Barta's bound for the Heisenberg model on a 9-site fragment of the square lattice

For 9 spins 1/2, H = Σ Sᵢ·Sⱼ over 10 bonds: 1–5, 2–3, 2–6, 3–4, 3–7, 4–5, 4–8, 6–7, 6–9, 7–8. Bound the lowest energy E with total Sᶻ = 1/2, and the step from E to the lowest energy with Sᶻ = 3/2.

Bounds are rounded outwards (lower ones down, upper ones up) unless marked “about”. Errors and the step's range come from the printed bounds.

Rotating the sublattice {3,5,6,8} by π about z (Marshall) makes every exchange element −1/2, so E ≥ min Hψ/ψ for any ψ > 0 on the 126 configurations with 4 spins down. By Lieb–Mattis the ground state has spin (5 − 4)/2 = 1/2, so E is its energy. If a counts antiparallel bonds, ψ = 1 has Hψ/ψ = 2.5 − a. As a is at most 10 and averages 10×2×4×5/(9×8) = 50/9, −7.5 ≤ E ≤ −3.055.

Take ψ = tᵃ with t = 1.33. Exchanging an antiparallel bond's spins adds −½t^(the change in a) to the diagonal energy. The worst configuration at each a:
a | configurations | down spins of the worst | Hψ/ψ
10 | 1 | {3,5,6,8} | −2.5 − ½(t⁻¹ + t⁻² + 5t⁻³ + 3t⁻⁴) ≥ −4.701
9 | 3 | {1,3,6,8} | −2 − ½(t + t⁻¹ + 2t⁻² + 3t⁻³ + 2t⁻⁴) ≥ −4.564
8 | 6 | {1,4,6,7} | −1.5 − ½(t + 2 + 2t⁻¹ + t⁻² + 2t⁻³) ≥ −4.625
7 | 19 | {3,5,6,7} | −1 − ½(t³ + 2 + 4t⁻¹) ≥ −4.681
6 | 35 | {5,6,7,8} | −0.5 − ½(t⁴ + 2t + 1 + 2t⁻¹) ≥ −4.647
5 | 35 | {1,6,7,8} | −½(t⁴ + t³ + 2t + 1) ≥ −4.571
4 | 17 | {2,3,4,5} | 0.5 − ½(t⁴ + 2t³ + t) ≥ −4.083
3 | 9 | {3,4,7,8} | 1 − ½(t⁴ + 2t³) ≥ −2.918
2 | 1 | {1,4,5,8} | 1.5 − ½(t⁴ + t³) ≥ −1.241
So E ≥ −4.701. Raising t worsens the row a = 7, and lowering it a = 10. Numerically, those values of a hold 24% and 22% of the true state's weight.

For comparison, H is the sum of the stars of 2 and 3 bonds around {3,5,6,8}, with the minima −(2 + 2)/4 and −(3 + 2)/4, so E ≥ −2×1 − 2×1.25 = −4.5.

The eigenvector certifies −4.21568 ≤ E ≤ −4.21567. Barta's and Rayleigh's bounds, each optimized, with parameters counted after symmetry and errors relative to that upper end:
  tᵃ (1 parameter): −4.686 (11%) and −3.978 (5.6%)
  a factor per bond and site (18 parameters): −4.398 (4.3%) and −4.160 (1.3%)
  + pairs at distance 2 (29 parameters): −4.336 (2.9%) and −4.203 (0.30%)
  + all pairs (35 parameters, 0.1 s): −4.316 (2.4%) and −4.2075 (0.19%)
Rayleigh's best t is about 1.497, and at its unrounded value Barta's bound is about −6.2.

With 3 spins down, such functions give [−3.504, −3.4121]. So by them alone the step lies between −3.504 + 4.2075 = 0.7035 and −3.4121 + 4.316 = 0.9039. That sector's eigenvector certifies [−3.41625, −3.41624], and the two eigenvectors narrow the difference to [0.79942, 0.79944].